The best order of 6 unequal screened charges in a linear harmonic trap

6 classical particles move on the x axis: 2 of kind A (charge q = 1, trap energy 0.5x² − 0.1x), 2 of kind B (charge q = 2, trap energy x²), 1 of kind C (charge q = 4, trap energy 2x² − 2x) and 1 of kind D (charge q = 4, trap energy 2x² − 0.8x). A pair at distance r adds qq′ exp(−r)/r. Find the order in the ground state, and enclose its energy E₀.

Bounds, including the cost of other orders, are rounded outwards (lower ones down, upper ones up), and the closest rival's energy down and its slack up. Percentages come from the printed bounds.

In a fixed order each pair energy is convex in x′ − x, so it lies above its tangent at trial positions, a constant force qq′ e⁻ʳ(1 + r)/r². The particles then decouple. With G the net force on one from the others and the linear term, minimizing kx²/2 − Gx, where k = q, gives E ≥ E_trial − Σ (kx − G)²/(2k) for that whole order. Take ABBDCA at −2.47, −1.61, −0.74, 0.29, 1.58, 2.68. For each later particle, a row gives the distance, the pair energy and the force on that particle.
A₁ | 0.86, 0.9841, 2.128 | 1.73, 0.20495, 0.323 | 2.76, 0.09173, 0.125 | 4.05, 0.01721, 0.021 | 5.15, 0.00113, 0.001
B₂ | 0.87, 1.92621, 4.14 | 1.9, 0.62976, 0.961 | 3.19, 0.10325, 0.136 | 4.29, 0.00639, 0.008
B₃ | 1.03, 2.77287, 5.465 | 2.32, 0.33887, 0.485 | 3.42, 0.01913, 0.025
D₄ | 1.29, 3.41421, 6.061 | 2.39, 0.15336, 0.218
C₅ | 1.1, 1.21044, 2.311
particle | G | kx | slack
A₁ | −2.498 | −2.47 | 0.00039
B₂ | −3.117 | −3.22 | 0.0027
B₃ | −1.512 | −1.48 | 0.00026
D₄ | 1.072 | 1.16 | 0.00097
C₅ | 6.392 | 6.32 | 0.00065
A₆ | 2.663 | 2.68 | 0.00014
The rows' pair energies sum to 1.29912 + 2.66561 + 3.13087 + 3.56757 + 1.21044, and the trap adds 11.52935. The minimum for ABBDCA is therefore in [23.3978, 23.4030].

trial for ABBDCA | lower | upper | gap/E₀
equal spacing 1 from −2.5, matched to the equilibrium | 12 | 25 | 56%
equilibrium rounded to 0.1 | 23.14 | 23.43 | 1.2%
equilibrium rounded to 0.01 | 23.3978 | 23.4030 | 0.022%
equilibrium rounded to 0.001 | 23.402536 | 23.402564 | 0.00012%

The closest rival, ABBDAC, taken at −2.49, −1.63, −0.77, 0.25, 1.11, 2.04, has the unbalanced forces −0.018, 0.002, 0.044, −0.059, 0.048, 0.003, so it can't go below its energy less its slack, 23.615 − 0.003 = 23.612. Certifying all 180 orders at their equilibria, in interval arithmetic, took 0.3 s. The table has the lowest 14 and the highest two.
rank | order | spacings | E, at least
1 | ABBDCA | 0.86, 0.87, 1.03, 1.29, 1.10 | 23.402560
2 | ABBDAC | 0.86, 0.86, 1.02, 0.86, 0.93 | 23.615
3 | BBADCA | 0.94, 0.68, 0.85, 1.29, 1.10 | 23.648
4 | BABDCA | 0.76, 0.69, 1.02, 1.29, 1.10 | 23.648
5 | AABBDC | 0.68, 0.72, 0.81, 1.01, 1.35 | 23.685
6 | BBDACA | 0.95, 1.06, 0.85, 0.88, 1.09 | 23.722
7 | ABBADC | 0.86, 0.85, 0.65, 0.83, 1.34 | 23.728
8 | ABABDC | 0.85, 0.69, 0.65, 1.00, 1.35 | 23.788
9 | BABDAC | 0.76, 0.69, 1.01, 0.86, 0.93 | 23.864
10 | BBADAC | 0.93, 0.67, 0.84, 0.86, 0.93 | 23.869
11 | BBDCAA | 0.96, 1.07, 1.26, 0.93, 0.69 | 23.871
12 | BABADC | 0.75, 0.67, 0.64, 0.83, 1.34 | 23.989
13 | ABDBCA | 0.88, 1.10, 0.99, 1.06, 1.09 | 23.990
14 | AABDBC | 0.68, 0.73, 1.04, 1.00, 1.11 | 24.060
179 | CAABBD | 0.79, 0.46, 0.57, 0.74, 1.03 | 31.43
180 | CDAABB | 1.22, 0.76, 0.47, 0.61, 0.89 | 31.49
The first equilibrium's energy is at most 23.402561. So 23.402560 ≤ E₀ ≤ 23.402561, and the ground state is ABBDCA. Any other order costs at least 0.21 more, about 0.90% of E₀.